# A lower bound from local energies: 8 electrons in 7 orbitals of acrylonitrile

Acrylonitrile (C₃H₃N, SMILES C=CC#N, with its heavy atoms numbered from the left). Bond lengths in Å: C1–C2 1.33; C3–N 1.15. We keep 8 electrons in 7 atom-centred combinations of RHF/cc-pVDZ orbitals, and freeze the other 20. They are 1 = sp(N), 2 = sp(C1→C2), 3 = sp(C2→C1), 4 = p(C3), 5 = p(N), 6 = p(C1), 7 = p(C2). Only the Coulomb integrals (pp|qq) and the larger exchange integrals (pq|pq) are kept, and the mean field of the others is included in h. Off-diagonal elements of h that are smaller than 30 millihartree are dropped.

H = Σ h_pq E_pq + ½ Σ (pq|rs) (E_pq E_rs − δ_qr E_ps), where E_pq = a†_p↑ a_q↑ + a†_p↓ a_q↓. It is defined by these rounded integrals, in units of 10 millihartree, with h_pq = h_qp and (pq|rs) = (qp|rs) = (rs|pq). Any others are zero.
h11 = −299, h22 = −266, h33 = −287, h44 = −250, h55 = −282, h66 = −234, h77 = −263, h23 = −62, h45 = −21, h47 = −14, h57 = 4, h67 = −15
(11|11) = 76, (11|22) = 15, (11|33) = 17, (11|44) = 33, (11|55) = 66, (11|66) = 14, (11|77) = 18, (22|22) = 84, (22|33) = 56, (22|44) = 23, (22|55) = 16, (22|66) = 62, (22|77) = 41, (33|33) = 85, (33|44) = 31, (33|55) = 19, (33|66) = 41, (33|77) = 64, (44|44) = 65, (44|55) = 39, (44|66) = 21, (44|77) = 32, (55|55) = 75, (55|66) = 15, (55|77) = 20, (66|66) = 61, (66|77) = 34, (77|77) = 63
(15|15) = 9, (26|26) = 8, (37|37) = 8

Proved bounds are rounded outwards, and the gaps between them come from the printed numbers. Means, estimates and other approximate numbers below are rounded one at a time, so a list of them can miss its exact total in the last digit, and one that shows as zero may just be small. The bounds and gains that are used to compare choices come from unrounded coefficients, so a proof with rounded ones can differ from them. Choices that are combined are tuned again together, so their gains do not simply add.

The aim is to bound the lowest energy E with four up and four down electrons from below, using only a guess at the sizes of the ground state's amplitudes.

## A trial state

For an upper bound use a Gutzwiller state ψ. Start from the determinant with these molecular orbitals, given as unnormalized combinations of orbitals 1 to 7:
two electrons in each of (1, 0, 0, 0, 0, 0, 0), (0, 1, 1, 0, 0, 0, 0), (0, 0, 0, 13, 20, −2, 1) and (0, 0, 0, 2, −1, 10, 8)
Expand it in occupations of the original orbitals, and multiply each term by g_p for every doubly occupied p, with g = (0.7, 0.9, 0.9, 0.95, 0.5, 0.45, 0.9).
Let z1 be the number of electrons in orbital 1 minus one, m1 its up electrons minus its down electrons, and so on. Summing exactly over the determinants of ψ gives, after rounding,
⟨z⟩ ≈ (1.00, 0.00, 0.00, −0.04, 0.08, −0.08, 0.03)
⟨z²⟩ ≈ (1.00, 0.45, 0.45, 0.35, 0.33, 0.30, 0.32)
The off-diagonal elements of h contribute −195.274 to its energy and the rest of H −1248.867, both rounded up, so E ≤ −1444.14.

## One square for each pair of determinants

Choose any positive number u_I for each determinant I. If H connects I and J by the element t, take the vector v = u_J |I⟩ ± u_I |J⟩, with the sign of t. The nonnegative operator |t| v v†/(u_I u_J) has that same element, and has |t| u_J/u_I and |t| u_I/u_J on its diagonal. Subtracting one of these for every such pair leaves a diagonal operator, with the values
e_I = H_II − Σ_J |H_IJ| u_J/u_I, summed over J ≠ I.
So E is at least the lowest of these local energies, which is Barta's inequality. The off-diagonal elements of H are the h_pq, for an electron that moves between p and q, and the exchange integrals (pq|pq), for two opposite spins that change places or a pair that moves. Measure the local energies from −1289, the lowest H_II, and write a determinant by what each orbital holds.

Taking every u = 1 gives Gershgorin's bound.

The lowest local energies are those of these determinants, and of any with the same sum:
|2↑↓↑↓↑↓⟩: 0 − 2·62 − 2·21 − 2·15 − 2·14 = −224
|2↑↓↓↑↓↑⟩: 16 − 2·62 − 2·21 − 2·15 − 2·14 − 2·8 = −224
|2↑↓↑↓↓↑⟩: 16 − 2·62 − 2·21 − 2·15 − 2·8 − 2·4 = −204
So E ≥ −1289 − 224 = −1513. The mean local energy, weighted by u², is about −20.55.
That mean is the energy of u itself when the signs are ignored, so no choice of u can give a bound above it.

## Improving the guess

Raising u for a determinant raises its own local energy and lowers its neighbours'. So u should grow where the local energy is lowest. Take u to be a product of factors g^f, like a Jastrow factor, where each f is a simple function of the occupations. These are the families to try:
- each orbital's charge: z1, z2, z3, z4, z5, z6, z7
- Gutzwiller factors: z1², z2², z3², z4², z5², z6², z7²
- spins across the strong hops: m2 m3, m4 m5
- charges across the strong hops: z2 z3, z4 z5
- both ends of a strong hop charged: z2² z3², z4² z5²
- other pairs of charges: z1 z4, z1 z5, z2 z6, z2 z7, z3 z6, z3 z7, z6 z7
- other coupled spins: m1 m5, m2 m6, m3 m7, m4 m7, m5 m7, m6 m7
A family is promising if it accounts for much of the variation in the local energy. So each round shows the share of its variance, weighted by u², that a least-squares fit gains from the family. But the bound depends only on the lowest local energies, so a family helps only if it tells those determinants from their neighbours. The last column is the lowest local energy with that family added, when all the g are tuned to make it highest (computed, not proved). We take the best by that column, for up to four rounds. After each choice we tune the g with a preference for values near 1, round them, and then adjust them in steps of 0.01 to raise the bound. That preference, as well as the rounding, can leave the bound below the value in the table.

## Round 1

| family | share of the variance | lowest local energy |
| --- | --- | --- |
| each orbital's charge | 49% | −224.0 |
| Gutzwiller factors | 8% | −206.3 |
| spins across the strong hops | 13% | −203.8 |
| charges across the strong hops | 23% | −209.9 |
| both ends of a strong hop charged | 2% | −208.5 |
| other pairs of charges | 14% | −211.7 |
| other coupled spins | 2% | −204.6 |

Take spins across the strong hops. Tuning, rounding and adjusting the g gives
u = 0.97^(m2 m3) · 0.76^(m4 m5)

The lowest local energies are those of these determinants, and of any with the same sum, where the ratios are shown rounded:
|2↑↓↑↓↑↓⟩: 0 − 124·0.97 − 70·0.76 − 30·1.00 ≈ −203.48
|2↑↓↓↑↓↑⟩: 16 − 124·0.9700 − 70·0.7600 − 30·1.0000 − 16·0.9409 ≈ −202.53
|2200202⟩: 53 − 124·1.0309 − 74·1.0000 − 42·1.3158 ≈ −204.10
So E ≥ −1289 − 204.1 = −1493.1. The mean local energy, weighted by u², is about −24.65.

## Round 2

| family | share of the variance | lowest local energy |
| --- | --- | --- |
| each orbital's charge | 49% | −201.3 |
| Gutzwiller factors | 5% | −197.9 |
| charges across the strong hops | 26% | −186.6 |
| both ends of a strong hop charged | 1% | −194.0 |
| other pairs of charges | 14% | −186.4 |
| other coupled spins | 2% | −196.6 |

Take other pairs of charges. Tuning, rounding and adjusting the g gives
u = 0.88^(m2 m3) · 0.72^(m4 m5) · 1.14^(z1 z4) · 1.27^(z1 z5) · 1.6^(z2 z6) · 1.5^(z2 z7) · 2.08^(z3 z6) · 1.63^(z3 z7) · 1.13^(z6 z7)

The lowest local energies are those of these determinants, and of any with the same sum, where the ratios are shown rounded:
|2↑↓20↑↓⟩: 38 − 124·0.880000 − 42·1.547271 − 30·0.884956 − 14·0.877193 − 9·0.769468 − 4·1.270000 ≈ −186.94
|2200202⟩: 53 − 124·0.95 − 42·1.25 − 28·1.40 − 30·0.94 − 16·0.13 ≈ −186.78
|2020202⟩: 108 − 124·1.35945 − 42·1.24672 − 30·1.35184 − 28·1.18546 ≈ −186.68
So E ≥ −1289 − 186.94 = −1475.94. The mean local energy, weighted by u², is about 110.17.

## Round 3

| family | share of the variance | lowest local energy |
| --- | --- | --- |
| each orbital's charge | 6% | −183.7 |
| Gutzwiller factors | 1% | −174.4 |
| charges across the strong hops | 6% | −178.5 |
| both ends of a strong hop charged | 0% | −179.0 |
| other coupled spins | 0% | −171.5 |

Take other coupled spins. Tuning, rounding and adjusting the g gives
u = 0.9^(m2 m3) · 0.8^(m4 m5) · 0.95^(z1 z4) · 0.98^(z1 z5) · 1.33^(z2 z6) · 1.08^(z2 z7) · 1.49^(z3 z6) · 1.02^(z3 z7) · 0.61^(z6 z7) · 1.05^(m3 m7) · 0.74^(m4 m7) · 0.79^(m5 m7) · 0.51^(m6 m7)

The lowest local energies are those of these determinants, and of any with the same sum, where the ratios are shown rounded:
|2↑↓↑↑↓↓⟩: 8 − 124·0.85714 − 8·3.11419 − 14·1.43643 − 14·1.29638 − 4·1.39246 − 4·1.33732 ≈ −172.38
|2↑↓↑↓↓↑⟩: 16 − 124·0.945 − 30·0.937 − 21·0.881 − 21·0.828 − 8·0.240 − 4·0.467 − 4·0.448 − 8·0.211 ≈ −172.45
|2020202⟩: 108 − 124·1.3180 − 42·1.2117 − 30·1.4188 − 28·0.8292 ≈ −172.11
So E ≥ −1289 − 172.45 = −1461.45. The mean local energy, weighted by u², is about −21.77.

## Round 4

| family | share of the variance | lowest local energy |
| --- | --- | --- |
| each orbital's charge | 32% | −169.0 |
| Gutzwiller factors | 3% | −167.1 |
| charges across the strong hops | 35% | −168.5 |
| both ends of a strong hop charged | 1% | −169.4 |

Take Gutzwiller factors. Tuning, rounding and adjusting the g gives
u = 0.55^(m2 m3) · 0.64^(m4 m5) · 1.01^(z1 z4) · 1.06^(z1 z5) · 0.98^(z2 z6) · 0.87^(z2 z7) · 1.07^(z3 z6) · 0.8^(z3 z7) · 0.4^(z6 z7) · 1.03^(m2 m6) · 1.03^(m3 m7) · 0.82^(m4 m7) · 0.88^(m5 m7) · 0.63^(m6 m7) · 1.25^(z2²) · 1.31^(z3²) · 1.31^(z4²) · 0.93^(z5²) · 0.65^(z6²) · 0.75^(z7²)

The lowest local energies are those of these determinants, and of any with the same sum, where the ratios are shown rounded:
|2↑↑↓↑↓↓⟩: 16 − 8·9.5925 − 8·8.3290 − 21·0.8782 − 21·0.7973 − 4·0.8302 − 4·0.7389 ≈ −168.83
|2↑↓↑↓↓↑⟩: 16 − 124·0.9555 − 30·0.8742 − 21·0.8782 − 21·0.7973 − 4·0.3295 − 4·0.2933 − 8·0.1383 − 8·0.1201 ≈ −168.45
|2020202⟩: 108 − 124·1.3184 − 42·1.2220 − 30·1.5464 − 28·0.5453 ≈ −168.47
So E ≥ −1289 − 168.84 = −1457.84. The mean local energy, weighted by u², is about −42.23.

## Where the slack is

The bound is about 13.70 below the upper bound. In ψ the squares account for 6.10 of that, and local energies above the lowest for 7.59. Rounding accounts for the remaining 0.01. A perfect u would give about −1447.74 (computed, not proved), which is the lowest energy if every off-diagonal element of H is made negative. The rest of the way to E is the price of ignoring the signs, which can't all be favourable around every loop of moves.

## Result

So −1457.84 ≤ E ≤ −1444.14 is proved for this Hamiltonian. The window is 13.70 wide (about 137 millihartree). Diagonalizing in floating point gives E ≈ −1445.92, which isn't part of the proof.

# The same method for 8 electrons in 7 orbitals of acrylonitrile with its C1–C2 bond stretched to 1.50 Å

Acrylonitrile (C₃H₃N, SMILES C=CC#N, with its heavy atoms numbered from the left), with its C1–C2 bond stretched from 1.33 to 1.50 Å. Bond lengths in Å: C3–N 1.15. We keep 8 electrons in 7 atom-centred combinations of RHF/cc-pVDZ orbitals, and freeze the other 20. They are 1 = sp(N), 2 = sp(C1→C2), 3 = sp(C2→C1), 4 = p(C3), 5 = p(N), 6 = p(C1), 7 = p(C2). Only the Coulomb integrals (pp|qq) and the larger exchange integrals (pq|pq) are kept, and the mean field of the others is included in h. Off-diagonal elements of h that are smaller than 30 millihartree are dropped.

H = Σ h_pq E_pq + ½ Σ (pq|rs) (E_pq E_rs − δ_qr E_ps), where E_pq = a†_p↑ a_q↑ + a†_p↓ a_q↓. It is defined by these rounded integrals, in units of 10 millihartree, with h_pq = h_qp and (pq|rs) = (qp|rs) = (rs|pq). Any others are zero.
h11 = −299, h22 = −258, h33 = −282, h44 = −248, h55 = −281, h66 = −224, h77 = −255, h23 = −46, h45 = −21, h47 = −14, h57 = 4, h67 = −12
(11|11) = 76, (11|22) = 14, (11|33) = 17, (11|44) = 33, (11|55) = 66, (11|66) = 13, (11|77) = 18, (22|22) = 80, (22|33) = 51, (22|44) = 22, (22|55) = 16, (22|66) = 60, (22|77) = 38, (33|33) = 82, (33|44) = 30, (33|55) = 19, (33|66) = 38, (33|77) = 61, (44|44) = 65, (44|55) = 39, (44|66) = 20, (44|77) = 32, (55|55) = 75, (55|66) = 14, (55|77) = 20, (66|66) = 59, (66|77) = 31, (77|77) = 61
(15|15) = 9, (26|26) = 7, (37|37) = 7

The aim is to bound the lowest energy E with four up and four down electrons from below, using only a guess at the sizes of the ground state's amplitudes.

## A trial state

For an upper bound use a Gutzwiller state ψ. Start from the determinant with these molecular orbitals, given as unnormalized combinations of orbitals 1 to 7:
two electrons in each of (1, 0, 0, 0, 0, 0, 0), (0, 19, 20, 0, 0, 0, 0), (0, 0, 0, 13, 20, −2, 2) and (0, 0, 0, 4, −1, 20, 14)
Expand it in occupations of the original orbitals, and multiply each term by g_p for every doubly occupied p, with g = (1, 0.85, 0.85, 0.95, 0.5, 0.35, 0.9).
Summing exactly over the determinants of ψ gives, after rounding,
⟨z⟩ ≈ (1.00, −0.04, 0.04, −0.05, 0.09, −0.05, 0.02)
⟨z²⟩ ≈ (1.00, 0.42, 0.42, 0.35, 0.33, 0.25, 0.28)
The off-diagonal elements of h contribute −156.38 to its energy and the rest of H −1242.00, both rounded up, so E ≤ −1398.38.

## One square for each pair of determinants

The off-diagonal elements of H are the h_pq, for an electron that moves between p and q, and the exchange integrals (pq|pq), for two opposite spins that change places or a pair that moves. Measure the local energies from −1280, the lowest H_II, and write a determinant by what each orbital holds.

Taking every u = 1 gives Gershgorin's bound.

The lowest local energies are those of these determinants, and of any with the same sum:
|2↑↓↑↓↑↓⟩: 0 − 2·46 − 2·21 − 2·14 − 2·12 = −186
|2↑↓↓↑↓↑⟩: 14 − 2·46 − 2·21 − 2·14 − 2·12 − 2·7 = −186
|202↑↓20⟩: 24 − 2·46 − 2·21 − 2·12 − 2·7 − 14 − 4 = −166
So E ≥ −1280 − 186 = −1466. The mean local energy, weighted by u², is about −1.39.

## Improving the guess

Take u to be a product of factors g^f, like a Jastrow factor, where each f is a simple function of the occupations. These are the families to try:
- each orbital's charge: z1, z2, z3, z4, z5, z6, z7
- Gutzwiller factors: z1², z2², z3², z4², z5², z6², z7²
- spins across the strong hops: m2 m3, m4 m5, m4 m7
- charges across the strong hops: z2 z3, z4 z5, z4 z7
- both ends of a strong hop charged: z2² z3², z4² z5², z4² z7²
- other pairs of charges: z1 z4, z1 z5, z2 z6, z2 z7, z3 z6, z3 z7, z6 z7
- other coupled spins: m1 m5, m2 m6, m3 m7, m5 m7, m6 m7
The last column is the lowest local energy with that family added, when all the g are tuned to make it highest (computed, not proved).

## Round 1

| family | share of the variance | lowest local energy |
| --- | --- | --- |
| each orbital's charge | 51% | −186.0 |
| Gutzwiller factors | 10% | −168.4 |
| spins across the strong hops | 10% | −163.3 |
| charges across the strong hops | 19% | −171.5 |
| both ends of a strong hop charged | 4% | −169.5 |
| other pairs of charges | 17% | −175.1 |
| other coupled spins | 1% | −168.4 |

Take spins across the strong hops. Tuning, rounding and adjusting the g gives
u = 0.97^(m2 m3) · 0.83^(m4 m5) · 0.9^(m4 m7)

The lowest local energies are those of these determinants, and of any with the same sum, where the ratios are shown rounded:
|2↑↓↑↓↑↓⟩: 0 − 92·0.970 − 70·0.747 − 24·0.900 ≈ −163.13
|2↑↓↑↓↓↑⟩: 14 − 92·0.97000 − 50·0.92222 − 24·1.11111 − 7·1.16160 − 7·0.94090 ≈ −162.74
|2022020⟩: 60 − 92·1.0309 − 42·1.2048 − 47·1.0000 − 28·1.1111 ≈ −163.56
So E ≥ −1280 − 163.56 = −1443.56. The mean local energy, weighted by u², is about −4.94.

## Round 2

| family | share of the variance | lowest local energy |
| --- | --- | --- |
| each orbital's charge | 51% | −160.0 |
| Gutzwiller factors | 6% | −158.0 |
| charges across the strong hops | 21% | −146.6 |
| both ends of a strong hop charged | 2% | −153.0 |
| other pairs of charges | 17% | −146.3 |
| other coupled spins | 1% | −159.0 |

Take other pairs of charges. Tuning, rounding and adjusting the g gives
u = 0.85^(m2 m3) · 0.78^(m4 m5) · 0.89^(m4 m7) · 1.18^(z1 z4) · 1.3^(z1 z5) · 1.49^(z2 z6) · 1.35^(z2 z7) · 2.1^(z3 z6) · 1.49^(z3 z7) · 1.11^(z6 z7)

The lowest local energies are those of these determinants, and of any with the same sum, where the ratios are shown rounded:
|2↑↓↓↑↑↓⟩: 0 − 92·0.8500 − 24·1.0122 − 21·0.9655 − 21·0.7955 − 4·1.1393 − 4·0.6742 ≈ −146.73
|2↑↓↑↓↑↓⟩: 0 − 92·0.850 − 24·0.802 − 21·0.765 − 21·0.630 − 14·0.819 − 14·0.588 ≈ −146.44
|2020202⟩: 112 − 92·1.5023 − 42·1.1637 − 28·1.3334 − 24·1.4174 ≈ −146.44
So E ≥ −1280 − 146.73 = −1426.73. The mean local energy, weighted by u², is about 94.22.

## Round 3

| family | share of the variance | lowest local energy |
| --- | --- | --- |
| each orbital's charge | 8% | −143.2 |
| Gutzwiller factors | 2% | −135.3 |
| charges across the strong hops | 7% | −138.0 |
| both ends of a strong hop charged | 1% | −138.7 |
| other coupled spins | 0% | −135.6 |

Take Gutzwiller factors. Tuning, rounding and adjusting the g gives
u = 0.95^(m2 m3) · 0.53^(m4 m5) · 0.91^(m4 m7) · 1.1^(z1 z4) · 1.13^(z1 z5) · 0.97^(z2 z6) · 0.76^(z2 z7) · 1.09^(z3 z6) · 0.69^(z3 z7) · 0.44^(z6 z7) · 0.93^(z2²) · 0.97^(z3²) · 1.4^(z4²) · 1.04^(z5²) · 0.47^(z6²) · 0.64^(z7²)

The lowest local energies are those of these determinants, and of any with the same sum, where the ratios are shown rounded:
|2↑↓↓↑↑↓⟩: 0 − 92·0.8570 − 21·0.8711 − 24·0.7512 − 21·0.8255 − 4·0.4381 − 4·0.3431 ≈ −135.63
|2↑↓↑↓↓↑⟩: 14 − 92·0.8570 − 21·0.8711 − 24·0.7512 − 21·0.8255 − 7·1.0898 − 7·0.9025 − 4·0.4381 − 4·0.3431 ≈ −135.57
|2020202⟩: 112 − 92·1.4442 − 42·1.2615 − 24·1.8105 − 28·0.6538 ≈ −135.61
So E ≥ −1280 − 135.63 = −1415.63. The mean local energy, weighted by u², is about −14.07.

## Round 4

| family | share of the variance | lowest local energy |
| --- | --- | --- |
| each orbital's charge | 41% | −131.5 |
| charges across the strong hops | 44% | −130.4 |
| both ends of a strong hop charged | 0% | −132.2 |
| other coupled spins | 0% | −131.2 |

Take charges across the strong hops. Tuning, rounding and adjusting the g gives
u = 0.8^(m2 m3) · 0.47^(m4 m5) · 0.92^(m4 m7) · 0.91^(z1 z4) · 1.02^(z1 z5) · 1.06^(z2 z6) · 0.94^(z2 z7) · 1.28^(z3 z6) · 0.88^(z3 z7) · 0.71^(z6 z7) · 0.81^(z2²) · 0.8^(z3²) · 0.99^(z4²) · 0.81^(z5²) · 0.61^(z6²) · 0.73^(z7²) · 0.61^(z2 z3) · 0.51^(z4 z5) · 0.9^(z4 z7)

The lowest local energies are those of these determinants, and of any with the same sum, where the ratios are shown rounded:
|2↑↓↓↑↑↓⟩: 0 − 92·0.8498 − 21·0.9004 − 24·0.6817 − 21·0.7166 − 4·0.3081 − 4·0.2962 ≈ −130.92
|2↑↓20↑↓⟩: 37 − 92·0.8498 − 21·1.6486 − 21·1.3954 − 12·0.6969 − 12·0.5645 − 14·0.4133 − 9·0.3141 − 4·0.5209 ≈ −130.94
|2020202⟩: 112 − 92·1.5178 − 42·1.0865 − 24·1.8510 − 28·0.4764 ≈ −131.03
So E ≥ −1280 − 131.04 = −1411.04. The mean local energy, weighted by u², is about −47.06.

## Where the slack is

The bound is about 12.66 below the upper bound. In ψ the squares account for 6.37 of that, and local energies above the lowest for 6.28. Rounding accounts for the remaining 0.01. A perfect u would give about −1402.40 (computed, not proved), which is the lowest energy if every off-diagonal element of H is made negative. The rest of the way to E is the price of ignoring the signs, which can't all be favourable around every loop of moves.

## Result

So −1411.04 ≤ E ≤ −1398.38 is proved for this Hamiltonian. The window is 12.66 wide (about 127 millihartree). Diagonalizing in floating point gives E ≈ −1400.35, which isn't part of the proof.

# The same method for 8 electrons in 7 orbitals of acrylonitrile with its C1–C2 bond stretched to 2.00 Å

Acrylonitrile (C₃H₃N, SMILES C=CC#N, with its heavy atoms numbered from the left), with its C1–C2 bond stretched from 1.33 to 2.00 Å. Bond lengths in Å: C3–N 1.15. We keep 8 electrons in 7 atom-centred combinations of RHF/cc-pVDZ orbitals, and freeze the other 20. They are 1 = sp(N), 2 = sp(C1→C2), 3 = sp(C2→C1), 4 = p(C3), 5 = p(N), 6 = p(C1), 7 = p(C2). Only the Coulomb integrals (pp|qq) and the larger exchange integrals (pq|pq) are kept, and the mean field of the others is included in h. Off-diagonal elements of h that are smaller than 30 millihartree are dropped.

H = Σ h_pq E_pq + ½ Σ (pq|rs) (E_pq E_rs − δ_qr E_ps), where E_pq = a†_p↑ a_q↑ + a†_p↓ a_q↓. It is defined by these rounded integrals, in units of 10 millihartree, with h_pq = h_qp and (pq|rs) = (qp|rs) = (rs|pq). Any others are zero.
h11 = −298, h22 = −228, h33 = −259, h44 = −243, h55 = −279, h66 = −199, h77 = −236, h23 = −21, h45 = −21, h47 = −14, h57 = 4, h67 = −6
(11|11) = 76, (11|22) = 13, (11|33) = 17, (11|44) = 33, (11|55) = 66, (11|66) = 12, (11|77) = 18, (22|22) = 69, (22|33) = 39, (22|44) = 20, (22|55) = 14, (22|66) = 55, (22|77) = 30, (33|33) = 72, (33|44) = 30, (33|55) = 19, (33|66) = 30, (33|77) = 56, (44|44) = 65, (44|55) = 39, (44|66) = 17, (44|77) = 32, (55|55) = 74, (55|66) = 13, (55|77) = 20, (66|66) = 57, (66|77) = 25, (77|77) = 58
(15|15) = 9, (26|26) = 5, (37|37) = 5

The aim is to bound the lowest energy E with four up and four down electrons from below, using only a guess at the sizes of the ground state's amplitudes.

## A trial state

For an upper bound use a Gutzwiller state ψ. Start from the determinant with these molecular orbitals, given as unnormalized combinations of orbitals 1 to 7:
two electrons in each of (1, 0, 0, 0, 0, 0, 0), (0, 9, 10, 0, 0, 0, 0), (0, 0, 0, 13, 20, −4, 2) and (0, 0, 0, 4, 1, 20, 9)
Expand it in occupations of the original orbitals, and multiply each term by g_p for every doubly occupied p, with g = (1, 0.7, 0.7, 0.95, 0.5, 0.15, 0.8).
Summing exactly over the determinants of ψ gives, after rounding,
⟨z⟩ ≈ (1.00, −0.07, 0.07, −0.04, 0.09, 0.00, −0.05)
⟨z²⟩ ≈ (1.00, 0.33, 0.33, 0.36, 0.33, 0.11, 0.18)
The off-diagonal elements of h contribute −92.834 to its energy and the rest of H −1195.736, both rounded up, so E ≤ −1288.57.

## One square for each pair of determinants

The off-diagonal elements of H are the h_pq, for an electron that moves between p and q, and the exchange integrals (pq|pq), for two opposite spins that change places or a pair that moves. Measure the local energies from −1226, the lowest H_II, and write a determinant by what each orbital holds.

Taking every u = 1 gives Gershgorin's bound.

The lowest local energies are those of these determinants, and of any with the same sum:
|2↑↓↑↓↑↓⟩: 0 − 4·21 − 2·14 − 2·6 = −124
|2↑↓↓↑↓↑⟩: 10 − 4·21 − 2·14 − 2·6 − 2·5 = −124
|202↑↓20⟩: 19 − 4·21 − 14 − 2·6 − 2·5 − 4 = −105
So E ≥ −1226 − 124 = −1350. The mean local energy, weighted by u², is about 28.69.

## Improving the guess

Take u to be a product of factors g^f, like a Jastrow factor, where each f is a simple function of the occupations. These are the families to try:
- each orbital's charge: z1, z2, z3, z4, z5, z6, z7
- Gutzwiller factors: z1², z2², z3², z4², z5², z6², z7²
- spins across the strong hops: m2 m3, m4 m5, m4 m7
- charges across the strong hops: z2 z3, z4 z5, z4 z7
- both ends of a strong hop charged: z2² z3², z4² z5², z4² z7²
- other pairs of charges: z1 z4, z1 z5, z2 z6, z2 z7, z3 z4, z3 z6, z3 z7
- other coupled spins: m1 m5, m2 m6, m3 m7, m5 m7, m6 m7
The last column is the lowest local energy with that family added, when all the g are tuned to make it highest (computed, not proved).

## Round 1

| family | share of the variance | lowest local energy |
| --- | --- | --- |
| each orbital's charge | 55% | −124.0 |
| Gutzwiller factors | 12% | −107.7 |
| spins across the strong hops | 6% | −102.6 |
| charges across the strong hops | 10% | −111.8 |
| both ends of a strong hop charged | 5% | −109.2 |
| other pairs of charges | 19% | −124.0 |
| other coupled spins | 1% | −106.3 |

Take spins across the strong hops. Tuning, rounding and adjusting the g gives
u = 0.96^(m2 m3) · 0.84^(m4 m5) · 0.88^(m4 m7)

The lowest local energies are those of these determinants, and of any with the same sum, where the ratios are shown rounded:
|2↑↓↑↓↑↓⟩: 0 − 70·0.7392 − 42·0.9600 − 12·0.8800 ≈ −102.62
|2↑↓↑↓↓↑⟩: 10 − 50·0.9545 − 42·0.9600 − 12·1.1364 − 5·1.1901 − 5·0.9216 ≈ −102.24
|2022020⟩: 54 − 42·1.1905 − 42·1.0417 − 28·1.1364 − 31·1.0000 ≈ −102.57
So E ≥ −1226 − 102.63 = −1328.63. The mean local energy, weighted by u², is about 25.57.

## Round 2

| family | share of the variance | lowest local energy |
| --- | --- | --- |
| each orbital's charge | 56% | −100.0 |
| Gutzwiller factors | 9% | −98.0 |
| charges across the strong hops | 12% | −90.2 |
| both ends of a strong hop charged | 3% | −94.0 |
| other pairs of charges | 19% | −88.2 |
| other coupled spins | 1% | −98.7 |

Take other pairs of charges. Tuning, rounding and adjusting the g gives
u = 0.72^(m2 m3) · 0.77^(m4 m5) · 0.88^(m4 m7) · 1.14^(z1 z4) · 1.25^(z1 z5) · 1.03^(z2 z6) · 1.21^(z2 z7) · 0.96^(z3 z4) · 1.61^(z3 z6) · 1.11^(z3 z7)

The lowest local energies are those of these determinants, and of any with the same sum, where the ratios are shown rounded:
|2↑↓02↑↓⟩: 23 − 21·1.3459 − 21·1.0423 − 14·1.1400 − 21·0.7500 − 21·0.6912 − 12·1.0000 − 4·0.8000 ≈ −88.58
|2↑↓20↑↓⟩: 38 − 21·1.6182 − 21·1.2531 − 21·0.7500 − 21·0.6912 − 14·0.8772 − 12·1.0000 − 9·0.7695 − 4·1.2500 ≈ −88.77
|20202↑↓⟩: 49 − 42·1.3333 − 21·1.2921 − 21·1.0006 − 14·1.1930 − 6·1.7039 − 6·0.5869 − 4·0.7339 ≈ −88.53
So E ≥ −1226 − 88.77 = −1314.77. The mean local energy, weighted by u², is about 35.96.

## Round 3

| family | share of the variance | lowest local energy |
| --- | --- | --- |
| each orbital's charge | 32% | −85.1 |
| Gutzwiller factors | 8% | −82.3 |
| charges across the strong hops | 17% | −83.5 |
| both ends of a strong hop charged | 1% | −83.7 |
| other coupled spins | 1% | −81.9 |

Take other coupled spins. Tuning, rounding and adjusting the g gives
u = 0.73^(m2 m3) · 0.83^(m4 m5) · 0.89^(m4 m7) · 1.07^(z1 z4) · 1.1^(z1 z5) · 1.44^(z2 z6) · 1.21^(z2 z7) · 0.99^(z3 z4) · 1.77^(z3 z6) · 0.99^(z3 z7) · 1.05^(m2 m6) · 1.02^(m3 m7) · 0.99^(m5 m7) · 0.74^(m6 m7)

The lowest local energies are those of these determinants, and of any with the same sum, where the ratios are shown rounded:
|2↑↓↑↓↑↓⟩: 0 − 42·0.6816 − 21·0.7671 − 21·0.7258 − 14·0.5792 − 12·0.6212 − 14·0.5059 ≈ −82.62
|202↑↓↑↓⟩: 31 − 21·1.4671 − 21·1.2791 − 21·0.7748 − 21·0.7186 − 14·0.7149 − 6·0.9994 − 14·0.4265 − 6·0.4428 ≈ −82.66
|2022020⟩: 54 − 42·1.251 − 42·0.921 − 28·0.868 − 12·0.900 − 9·0.873 − 5·0.222 − 5·0.218 ≈ −82.39
So E ≥ −1226 − 82.67 = −1308.67. The mean local energy, weighted by u², is about 45.25.

## Round 4

| family | share of the variance | lowest local energy |
| --- | --- | --- |
| each orbital's charge | 25% | −79.1 |
| Gutzwiller factors | 4% | −80.5 |
| charges across the strong hops | 13% | −74.8 |
| both ends of a strong hop charged | 1% | −76.4 |

Take charges across the strong hops. Tuning, rounding and adjusting the g gives
u = 0.77^(m2 m3) · 0.53^(m4 m5) · 0.59^(m4 m7) · 0.94^(z1 z4) · 1.05^(z2 z6) · 1.24^(z2 z7) · 0.96^(z3 z4) · 1.55^(z3 z6) · 1.08^(z3 z7) · 1.03^(m2 m6) · 1.05^(m3 m7) · 0.65^(m5 m7) · 0.7^(m6 m7) · 1.04^(z2 z3) · 0.71^(z4 z5) · 0.81^(z4 z7)

The lowest local energies are those of these determinants, and of any with the same sum, where the ratios are shown rounded:
|2↑↓↑↓↑↓⟩: 0 − 42·0.6846 − 21·0.7208 − 21·0.6369 − 12·0.5875 − 14·0.4212 − 14·0.3722 ≈ −75.42
|2↑↓02↑↓⟩: 23 − 21·1.3873 − 21·1.1430 − 21·0.7131 − 21·0.6572 − 14·0.4449 − 6·0.7991 − 6·0.5243 − 4·0.5844 ≈ −75.42
|2↑↓02↓↑⟩: 33 − 21·1.3873 − 21·1.1430 − 21·0.8341 − 21·0.7687 − 14·0.4905 − 6·0.9346 − 6·0.6132 − 10·0.2905 − 4·0.6443 ≈ −75.43
So E ≥ −1226 − 75.44 = −1301.44. The mean local energy, weighted by u², is about 20.87.

## Where the slack is

The bound is about 12.87 below the upper bound. In ψ the squares account for 8.99 of that, and local energies above the lowest for 3.88. A perfect u would give about −1293.24 (computed, not proved), which is the lowest energy if every off-diagonal element of H is made negative. The rest of the way to E is the price of ignoring the signs, which can't all be favourable around every loop of moves.

## Result

So −1301.44 ≤ E ≤ −1288.57 is proved for this Hamiltonian. The window is 12.87 wide (about 129 millihartree). Diagonalizing in floating point gives E ≈ −1290.84, which isn't part of the proof.